The vorticity at which a superconducting disc nucleates in a non-uniform field

The linearized Ginzburg–Landau operator H = (−i∇ − A)² acts on the continuum disc r < 1, with ∂ψ/∂r = 0 at r = 1. The field is B = 8 − 8r², plus a line of 0.5 flux quanta at the centre, where ψ vanishes, so A_φ = 0.5/r + 4r − 2r³. Which angular factor e^(imφ) has the lowest level E, and what is E?

Bounds, including those on the potential, are rounded outwards (lower ones down, upper ones up). Gaps come from the printed numbers.

The enclosed flux is Φ = 0.5 + 4r² − 2r⁴ quanta, and sector m has the potential (m − Φ)²/r². Since 0.5 ≤ Φ ≤ 2.5, any m < 0 or m > 3 has a higher potential everywhere than the nearer of those two, and can't be lowest. Put x = r² and write the radial function as r^|m − 0.5| f(x). For f > 0 obeying the boundary conditions, a sector's lowest level lies within the range of Hf/f (Barta). When its numerator and denominator are expanded in x^j(1 − x)^(n − j), with n the larger degree, Hf/f is a weighted mean of the ratios of their coefficients. Numerical solutions suggest separating the sectors at 2.26.

The potential alone exceeds 6.2 for m = 0.

m = 2: Hf = −4x f″ − 10f′ − (12 − 22x + 16x² − 4x³)f, with f′(1) = −(3/4)f(1).
  f = 33 − 46x + 47x² − 34x³ + 15x⁴ − 3x⁵, f′ = −46 + 94x − 102x² + 60x³ − 15x⁴,
  Hf/f = (64 − 38x − 268x² + 990x³ − 1474x⁴ + 1098x⁵ − 442x⁶ + 108x⁷ − 12x⁸)/(33 − 46x + 47x² − 34x³ + 15x⁴ − 3x⁵).
The ratios are 64/33 ≈ 1.94, 474/218 ≈ 2.17, 1258/649 ≈ 1.94, 2168/1130 ≈ 1.92, 2606/1250 ≈ 2.08, 1996/895 ≈ 2.23, 882/404 ≈ 2.18, 210/105 ≈ 2.00, 26/12 ≈ 2.17, all below 2.26.

m = 1: Hf = −4x f″ − 6f′ − (4 − 18x + 16x² − 4x³)f, with f′(1) = −(1/4)f(1).
  f = 35 − 37x + 41x² − 28x³ + 11x⁴ − 2x⁵, f′ = −37 + 82x − 84x² + 44x³ − 10x⁴,
  Hf/f = (82 − 42x − 214x² + 790x³ − 1132x⁴ + 818x⁵ − 324x⁶ + 76x⁷ − 8x⁸)/(35 − 37x + 41x² − 28x³ + 11x⁴ − 2x⁵).
The ratios are 82/35 ≈ 2.34, 614/243 ≈ 2.53, 1788/762 ≈ 2.35, 3216/1401 ≈ 2.30, 3878/1641 ≈ 2.36, 3032/1247 ≈ 2.43, 1442/598 ≈ 2.41, 382/165 ≈ 2.32, 46/20 ≈ 2.30, all above 2.26.

m = 3: Hf = −4x f″ − 14f′ − (20 − 26x + 16x² − 4x³)f, with f′(1) = −(5/4)f(1).
  f = 17 − 28x + 25x² − 13x³ + 3x⁴, f′ = −28 + 50x − 39x² + 12x³,
  Hf/f = (52 + 102x − 642x² + 1114x³ − 910x⁴ + 386x⁵ − 100x⁶ + 12x⁷)/(17 − 28x + 25x² − 13x³ + 3x⁴).
The ratios are 52/17 ≈ 3.06, 466/91 ≈ 5.12, 1062/214 ≈ 4.96, 1254/287 ≈ 4.37, 986/236 ≈ 4.18, 542/118 ≈ 4.59, 164/33 ≈ 4.97, 14/4 ≈ 3.50, all above 2.26.

So the ground state has m = 2. Polynomials fitted to flatten Hf/f about the numerical energies, checked exactly, for it and for m = 1, which lies about 0.284 higher:
degree | E ≥ | E ≤ | m = 1 level ≥ | ≤ | E's gap/splitting | seconds
3 | 1.0 | 3.0 | 1.81 | 2.78 | 7.0 | 0.01
4 | 1.88 | 2.27 | 2.26 | 2.46 | 1.4 | 0.01
6 | 2.0811 | 2.0911 | 2.3671 | 2.3728 | 0.035 | 0.02
8 | 2.08608 | 2.08625 | 2.369982 | 2.370077 | 6.0e-4 | 0.02
11 | 2.08616879 | 2.08616900 | 2.37002988 | 2.37003000 | 7.4e-7 | 0.04

The candidate sectors' lowest levels are about 8.202 (m = 0), 2.370 (m = 1), 2.086 (m = 2) and 4.397 (m = 3).

The lowest sector as B is scaled, with the flux line fixed:
factor | m | lower | upper
0.3 | 1 | 0.8549 | 0.8550
0.55 | 1 | 0.9730 | 0.9731
0.85 | 1 | 1.7406 | 1.7407
1 | 2 | 2.0861 | 2.0862
1.1 | 2 | 2.1354 | 2.1355